A conformal image of the disc, of degree 4

The region is the image of |z| < 1 under f = z + z²/2 + z³/3 + z⁴/6. Bound the lowest eigenvalue λ of the continuum −∇² with a hard wall.

Bounds are rounded outwards (lower ones down, upper ones up). Gaps and percentages come from the printed bounds.

Here f′ = 1 + z + z² + 2z³/3. As (1 − z)f′ = 1 − z³/3 − 2z⁴/3 has a positive real part, f is close-to-convex and so one-to-one (Kaplan). Pulled back to the disc, with z = r exp(iθ), the problem is −∇²ψ = λ|f′|²ψ. The area is π(1 + 1/2 + 1/3 + 1/9) ≤ 1.94445π, so with j = 2.4048255…, Faber–Krahn gives λ ≥ j²/1.94445 ≥ 2.974. The trial state 1 − r² gives λ ≤ 1/(1/6 + 1/24 + 1/60 + 1/270) ≤ 4.373. The torsion function solves −∇²w₁ = |f′|² term by term:

source | term of w₁ | ∫source×w₁/π
1 | (1 − r²)/4 | 139/720
r² | (1 − r⁴)/16 | 587/8640
r⁴ | (1 − r⁶)/36 | 59/1680
4r⁶/9 | (1 − r⁸)/144 | 0.00958
2r × cos θ | (r − r³)/4 × cos θ | 17/240
2r³ × cos θ | (r − r⁵)/12 × cos θ | 79/2160
4r⁵/3 × cos θ | (r − r⁷)/36 × cos θ | 113/7560
2r² × cos 2θ | (r² − r⁴)/6 × cos 2θ | 7/360
4r⁴/3 × cos 2θ | (r² − r⁶)/24 × cos 2θ | 17/2160
4r³/3 × cos 3θ | (r³ − r⁵)/12 × cos 3θ | 1/360

The last column adds up to m₁ ≤ 0.45815. The disc with the same torsional rigidity πm₁ has a lower level (Kohler-Jobin), so λ ≥ j²/√(8m₁) ≥ 3.0207. Iterate −∇²wₙ₊₁ = |f′|²wₙ exactly, with mₙ = ∫|f′|²wₙ/π and m₀ = area/π. Then wₙ has the energy m₂ₙ₋₁/m₂ₙ, an upper bound, and the variance m₂ₙ₋₂/m₂ₙ − (m₂ₙ₋₁/m₂ₙ)². From below, Payne–Rayner's (∫ψ)² ≥ (4π/λ)∫ψ² gives λ²ⁿ⁺¹ ≥ 4/m₂ₙ, and Temple can use λ₂ ≥ 5.94, twice Faber–Krahn's bound (Krahn–Szegő).

n | m₂ₙ₋₁ | m₂ₙ | variance | Payne–Rayner | Temple | upper | Temple's gap/upper | time so far
1 | 0.4581404 | 0.1449116 | 3.423 | 3.0221 | 1.929 | 3.162 | 39% | 1 ms
2 | 0.04732559 | 0.01553701 | 0.049 | 3.0348 | 3.029 | 3.046 | 0.56% | 5 ms
3 | 0.005105742 | 0.001678152 | 0.00173 | 3.0371 | 3.04188 | 3.04248 | 0.020% | 20 ms

The best mixtures of the first two, three and four iterates put λ in [3.0348, 3.0430], [3.042311, 3.042340] and [3.042336, 3.042337]. Against the last upper bound, Faber–Krahn is 2.2% too low, and Kohler-Jobin 0.71%.